A sum of squares for free fermions on a graph of six sites and seven bonds

The c are fermion operators, and n = c†c. There are N particles. Enclose the lowest eigenvalue E₀ of
  (a) H = −2n₃ − 2n₄ − (2c†₁c₂ + c†₂c₃ + c†₂c₄ + 2c†₂c₅ + c†₃c₅ + c†₄c₅ + 2c†₅c₆ + h.c.); N = 3
  (b) H = 3n₃ + 3n₄ − (c†₁c₂ + c†₂c₃ + c†₂c₄ + c†₂c₅ + c†₃c₅ + c†₄c₅ + c†₅c₆ + h.c.); N = 3

Bounds are rounded outwards (lower ones down, upper ones up). Unless stated otherwise, percentages come from the rounded numbers as printed.

(a) The aim is to write the energy as a constant plus squares A†A, whose means cannot be negative. H is unchanged by complex conjugation and the site permutations (3 4) and (1 6)(2 5). Average the ground state over the group that these generate, and write ≃ between operators that then have equal means. Then H ≃ −4n₃ − 8c†₁c₂ − 8c†₂c₃ − 4c†₂c₅. Take
  A₁ = c₁ + 5c₂ + 3c₃ + 4c₄ − 16c₅ + 14c₆
    A₁†A₁ = n₁ + 25n₂ + 9n₃ + 16n₄ + 256n₅ + 196n₆ + (5c†₁c₂ + 3c†₁c₃ + 4c†₁c₄ − 16c†₁c₅ + 14c†₁c₆ + 15c†₂c₃ + 20c†₂c₄ − 80c†₂c₅ + 70c†₂c₆ + 12c†₃c₄ − 48c†₃c₅ + 42c†₃c₆ − 64c†₄c₅ + 56c†₄c₆ − 224c†₅c₆ + h.c.) ≃ 197n₁ + 281n₂ + 25n₃ − 438c†₁c₂ + 210c†₁c₃ + 108c†₁c₅ + 28c†₁c₆ − 154c†₂c₃ − 160c†₂c₅ + 24c†₃c₄
  A₂ = c†₁ + 3c†₂ + 5c†₄ + 3c†₅ + 2c†₆
    A₂†A₂ = 48 − n₁ − 9n₂ − 25n₄ − 9n₅ − 4n₆ − (3c†₁c₂ + 5c†₁c₄ + 3c†₁c₅ + 2c†₁c₆ + 15c†₂c₄ + 9c†₂c₅ + 6c†₂c₆ + 15c†₄c₅ + 10c†₄c₆ + 6c†₅c₆ + h.c.) ≃ 48 − 5n₁ − 18n₂ − 25n₃ − 18c†₁c₂ − 30c†₁c₃ − 18c†₁c₅ − 4c†₁c₆ − 60c†₂c₃ − 18c†₂c₅
  A₃ = 3c†₁ + 4c†₂ + 2c†₃ + 3c†₄ + 2c†₅
    A₃†A₃ = 42 − 9n₁ − 16n₂ − 4n₃ − 9n₄ − 4n₅ − (12c†₁c₂ + 6c†₁c₃ + 9c†₁c₄ + 6c†₁c₅ + 8c†₂c₃ + 12c†₂c₄ + 8c†₂c₅ + 6c†₃c₄ + 4c†₃c₅ + 6c†₄c₅ + h.c.) ≃ 42 − 9n₁ − 20n₂ − 13n₃ − 24c†₁c₂ − 30c†₁c₃ − 12c†₁c₅ − 60c†₂c₃ − 16c†₂c₅ − 12c†₃c₄
  (Σn − 3) ≃ −3 + 2n₁ + 2n₂ + 2n₃, whose mean is 0
Let W = A₁†A₁ + 5A₂†A₂ + 2A₃†A₃ − 77(Σn − 3), and compare it with the energy term by term:
operator | coefficient in W | in 72H
c†₁c₂ | −438 + 5·(−18) + 2·(−24) = −576 | −576
c†₂c₃ | −154 + 5·(−60) + 2·(−60) = −574 | −576
c†₂c₅ | −160 + 5·(−18) + 2·(−16) = −282 | −288
n₃ | 25 + 5·(−25) + 2·(−13) − 77·2 = −280 | −288
n₁ | 197 + 5·(−5) + 2·(−9) − 77·2 = 0 | 0
c†₁c₃ | 210 + 5·(−30) + 2·(−30) = 0 | 0
c†₁c₅ | 108 + 5·(−18) + 2·(−12) = −6 | 0
c†₁c₆ | 28 + 5·(−4) = 8 | 0
n₂ | 281 + 5·(−18) + 2·(−20) − 77·2 = −3 | 0
c†₃c₄ | 24 + 2·(−12) = 0 | 0
1 | 5·48 + 2·42 − 77·(−3) = 555 | 0
So 72H ≃ W − 555 + 3n₂ − 8n₃ + 6c†₁c₅ − 8c†₁c₆ − 2c†₂c₃ − 6c†₂c₅. As ⟨W⟩ ≥ 0 and products of n's have means in [0, 1] and the other terms in [−½, ½], E₀ ≥ (−555 − 8 − 3 − 4 − 1 − 3)/72 = −287/36 ≥ −7.9723.

For an upper bound, take the product (unnormalized; a ket lists its sites' occupations, and its own creation operators stand in the order of those sites):
  2|1000⟩ + 3|0100⟩ + 3|0010⟩ + 2|0001⟩ on sites 1, 2, 5 and 6, with ⟨c†₁c₂⟩ = ⟨c†₅c₆⟩ = 3/13, ⟨c†₂c₅⟩ = 9/26
  |1⟩ on site 3
  |1⟩ on site 4
The blocks are created one after another. Between two of them, hopping has mean 0, and densities are independent. This gives −8·(3/13) − 4·(9/26) = −42/13 from the hopping and −4 from the site terms. So ⟨H⟩ = −94/13 ≤ −7.2307.

Hence −7.9723 ≤ E₀ ≤ −7.2307, a gap of 23% of the energy that the trial state gains by hopping (3.231). Numerically (uncertified) E₀ ≈ −7.7300, so the upper bound has 67% of the slack. Of the unrounded lower bound's slack in the ground state, in shares rounded to add up, the squares in turn hold 5%, 5%, 1%, and the leftover terms 89%.

(b) Average as before. Then H ≃ 6n₃ − 4c†₁c₂ − 8c†₂c₃ − 2c†₂c₅. Take
  A₁ = 4c₁ − 8c₂ + c₃ + 18c₄ − 2c₆
    A₁†A₁ = 16n₁ + 64n₂ + n₃ + 324n₄ + 4n₆ − (32c†₁c₂ − 4c†₁c₃ − 72c†₁c₄ + 8c†₁c₆ + 8c†₂c₃ + 144c†₂c₄ − 16c†₂c₆ − 18c†₃c₄ + 2c†₃c₆ + 36c†₄c₆ + h.c.) ≃ 20n₁ + 64n₂ + 325n₃ − 64c†₁c₂ + 76c†₁c₃ + 32c†₁c₅ − 16c†₁c₆ − 304c†₂c₃ + 36c†₃c₄
  A₂ = 3c†₁ + 8c†₂ + 3c†₃ + 3c†₄ + 5c†₅ − c†₆
    A₂†A₂ = 117 − 9n₁ − 64n₂ − 9n₃ − 9n₄ − 25n₅ − n₆ − (24c†₁c₂ + 9c†₁c₃ + 9c†₁c₄ + 15c†₁c₅ − 3c†₁c₆ + 24c†₂c₃ + 24c†₂c₄ + 40c†₂c₅ − 8c†₂c₆ + 9c†₃c₄ + 15c†₃c₅ − 3c†₃c₆ + 15c†₄c₅ − 3c†₄c₆ − 5c†₅c₆ + h.c.) ≃ 117 − 10n₁ − 89n₂ − 18n₃ − 38c†₁c₂ − 24c†₁c₃ − 14c†₁c₅ + 6c†₁c₆ − 156c†₂c₃ − 80c†₂c₅ − 18c†₃c₄
  A₃ = c†₄ + 5c†₅ + 9c†₆
    A₃†A₃ = 107 − n₄ − 25n₅ − 81n₆ − (5c†₄c₅ + 9c†₄c₆ + 45c†₅c₆ + h.c.) ≃ 107 − 81n₁ − 25n₂ − n₃ − 90c†₁c₂ − 18c†₁c₃ − 10c†₂c₃
  (Σn − 3) ≃ −3 + 2n₁ + 2n₂ + 2n₃, whose mean is 0
Let W = A₁†A₁ + 2A₂†A₂ + 2A₃†A₃ + 82(Σn − 3):
operator | in W | in 80H
c†₁c₂ | −64 + 2·(−38) + 2·(−90) = −320 | −320
c†₂c₃ | −304 + 2·(−156) + 2·(−10) = −636 | −640
c†₂c₅ | 2·(−80) = −160 | −160
n₃ | 325 + 2·(−18) + 2·(−1) + 82·2 = 451 | 480
n₁ | 20 + 2·(−10) + 2·(−81) + 82·2 = 2 | 0
c†₁c₃ | 76 + 2·(−24) + 2·(−18) = −8 | 0
c†₁c₆ | −16 + 2·6 = −4 | 0
n₂ | 64 + 2·(−89) + 2·(−25) + 82·2 = 0 | 0
c†₁c₅ | 32 + 2·(−14) = 4 | 0
c†₃c₄ | 36 + 2·(−18) = 0 | 0
1 | 2·117 + 2·107 + 82·(−3) = 202 | 0
So 80H ≃ W − 202 − 2n₁ + 29n₃ + 8c†₁c₃ − 4c†₁c₅ + 4c†₁c₆ − 4c†₂c₃. Thus E₀ ≥ (−202 − 2 − 4 − 2 − 2 − 2)/80 = −2.675.

For an upper bound, take the state:
  3|110010⟩ + 5|110001⟩ + |101010⟩ + 2|101001⟩ + |100110⟩ + 2|100101⟩ + 5|100011⟩ + |011001⟩ + |010101⟩ + 3|010011⟩ on sites 1, 2, 3, 4, 5 and 6, with ⟨c†₁c₂⟩ = ⟨c†₅c₆⟩ = 19/80, ⟨c†₂c₃⟩ = ⟨c†₂c₄⟩ = ⟨c†₃c₅⟩ = ⟨c†₄c₅⟩ = 13/80, ⟨c†₂c₅⟩ = 5/16, ⟨n₃⟩ = ⟨n₄⟩ = 3/40
This gives −4·(19/80) − 8·(13/80) − 2·(5/16) = −23/8 from the hopping and 6·(3/40) = 9/20 from the site terms. So ⟨H⟩ = −2.425.

Hence −2.675 ≤ E₀ ≤ −2.425, a gap of 8.7% of the energy that the trial state gains by hopping (2.875). Numerically E₀ ≈ −2.4858, so the lower bound has 76% of the slack. The squares hold 3%, 3%, 8%, and the leftover terms 86%.